Weighted cluster bounds for the infinite-U Hubbard model on the body-centred cubic lattice at n = 3/4

Spin-½ electrons move on an infinite three-dimensional lattice, and the operators c are projected so that no site is doubly occupied. The bond vectors, in the lattice basis, are (1,0,0), (0,1,0), (0,0,1), (1,1,1). Each site has eight bonds.

  H = −Σ_bonds t T_ij,

with T_ij = Σ_σ (c†_iσ c_jσ + h.c.) and n_i = n_i↑ + n_i↓. Here t = 1. There are n = 3/4 electrons per site, and e is the ground-state energy per site. How well do clusters of 2 to 10 sites bound e from below?

Bounds are rounded outwards (lower ones down, upper ones up), and a tiny safety margin can shift even round values. Unless stated otherwise, gaps and percentages come from the printed numbers.

Single bonds. First write H as a sum of two-site operators h.
  4 per cell: h = −T_12. With N = 0 to 2 electrons the lowest levels are 0, −1 and 0.
A bond holds N = 3/2 on average, and the cheapest mixture has N = 1 and 2, with weights 1/2 and 1/2, so e ≥ 4 × [1/2 × (−1) + 1/2 × (0)] = −2.0000.

Upper bounds come from trial states. Uncorrelated sites, filled at random, have energy 0. A Fermi sea with one fixed spin direction on each site (a net spin of 0.38 per site) gives e ≤ −0.8949. Separate rods holding 7/12 of the bonds, in matrix-product states of bond dimension 50, give e ≤ −0.6770. A gap is the distance from a lower bound to −0.8949, relative to the energy 0.8949 gained over the uncorrelated sites.

Anderson's clusters. Averaging a ground state over the lattice's symmetries keeps its energy and gives equivalent terms equal means. So if a cluster operator h has the same total coefficient, for each type of term, as one cell of H − μ Σ n_i, then e − 0.75μ = ⟨h⟩, which is at least the lowest level λ of h over all sectors of particle number and Sᶻ. Each bound has its own best μ, and a cluster's means refer to a mixture of the lowest states of h with the right density. The table gives the lower bound on e when each total is shared equally, and when the shares are optimized. Sites are named by position, so 100 is the site at (1,0,0).
row | sites | shape | bonds | largest sector | equal weights | optimized | gap | seconds
(a) | 000 001 011 | path | 2 | 6 | −2.1214 | −2.0001 | 123% | <0.1
(b) | 000 001 011 111 | 4-ring | 4 | 12 | −2.0001 | −2.0001 | 123% | <0.1
(c) | 000 001 010 111 | star | 3 | 12 | −2.3095 | −2.0001 | 123% | <0.1
(d) | 000 001 010 011 111 | three 4-rings | 6 | 30 | −1.7629 | −1.7268 | 93% | <0.1
(e) | 000 001 011 101 112 | star | 4 | 30 | −2.0591 | −1.7837 | 99% | <0.1
(f) | 000 001 011 101 111 112 | six 4-rings | 8 | 90 | −1.6426 | −1.5325 | 71% | 0.1
(g) | 000 011 101 110 111 222 | star | 5 | 90 | −1.8743 | −1.6236 | 81% | 0.1
(h) | 000 001 010 011 101 111 112 | eight 4-rings | 10 | 210 | −1.5454 | −1.4806 | 65% | 0.2
(i) | 000 011 101 111 121 211 222 | star | 6 | 210 | −1.7312 | −1.4995 | 68% | 0.4
(j) | 000 001 010 011 100 101 110 111 | twelve 4-rings | 13 | 560 | −1.4736 | −1.4374 | 61% | 0.4
(k) | 000 011 101 110 111 112 121 211 | star | 7 | 560 | −1.6163 | −1.3998 | 56% | 1
(l) | 000 001 002 011 012 101 102 111 112 | 15 4-rings | 15 | 1680 | −1.4369 | −1.3737 | 54% | 2
(m) | 000 011 101 110 111 112 121 211 222 | star | 8 | 1680 | −1.5203 | −1.3167 | 47% | 3
(n) | 000 001 002 011 012 101 102 111 112 113 | 18 4-rings | 17 | 4200 | −1.4186 | −1.3411 | 50% | 4
(o) | 000 001 011 101 110 111 112 121 211 222 | six 4-rings, four dangling sites | 12 | 4200 | −1.6293 | −1.3163 | 47% | 5
With equal weights (c), (e), (g), (i), (k), (m) and (o) each lose to some smaller cluster. Optimized, (k) with 8 sites beats every equal-weight row. At equal size, optimized (k) beats (j), (m) beats (l) and (o) beats (n) despite having fewer bonds.

Number the sites as listed, from 1. Row (d) has bonds 12 13 15 24 34 45. Its optimized weights, at μ = 2.43, round to
  h = −4(T_12 + T_13 + T_15 + T_24 + T_34 + T_45)/6 − 1.45(n_1 + n_4)/2 − 0.98(n_2 + n_3 + n_5)/3.
With 0, 1, 2, … electrons the lowest levels are about 0.00, −2.17, −3.549, −3.550, −3.549, −2.43. The proved minimum gives e ≥ −3.5497 + 2.43 × 0.75 = −1.7272. A separate certificate, not shown, has less rounded coefficients, and its own minimum over all particle numbers gives −1.7268.

Row (f) has bonds 12 15 23 24 26 35 45 56. Its optimized weights, at μ = 2.27, round to
  h = −4(T_12 + T_15 + T_23 + T_24 + T_26 + T_35 + T_45 + T_56)/8 − 0.66(n_1 + n_3 + n_4 + n_6)/4 − 1.61(n_2 + n_5)/2.
The levels are about 0.00, −1.93, −3.234, −3.219, −3.235, −3.235, −2.27. The proved minimum gives e ≥ −3.2351 + 2.27 × 0.75 = −1.5326. A separate certificate with less rounded coefficients gives −1.5325.

Row (m) has bonds 15 25 35 45 56 57 58 59. In its certificate, at μ = 2.39, h is the sum over rows of the coefficient times the average of the operators.
operators | equal share | mean at equal shares (uncertified) | optimized coefficient, rounded
T_ij, total −4:
  T_15 | 1/8 | 0.38 | −0.5
  T_25, T_35, T_45, T_56, T_57, T_58, T_59 | 7/8 | 0.38 | −3.5
n_i, total −2.39:
  n_1 | 1/9 | 0.79 | −0.07
  n_2, n_3, n_4, n_6, n_7, n_8, n_9 | 7/9 | 0.78 | −0.49
  n_5 | 1/9 | 0.50 | −1.83
The levels are about 0.00, −2.62, −3.087, −3.096, −3.103, −3.107, −3.110, −3.109, −3.106, −2.39. The proved minimum gives e ≥ −3.1096 + 2.39 × 0.75 = −1.3171. A separate certificate with less rounded coefficients gives −1.3167. Equal weights let ⟨n_1⟩ exceed ⟨n_5⟩ by 0.29, and the optimum brings both to about 0.75.

Reweighting (m) gains 0.2036, or 33% of its gap at equal weights. By the unrounded bounds of separate runs, reweighting only n_i gives over 99% of that gain and only T_ij gives under 1%.

Result: −1.3163 ≤ e ≤ −0.8949, a gap of 47%. The lower bound comes from row (o), by a separate certificate that is not shown.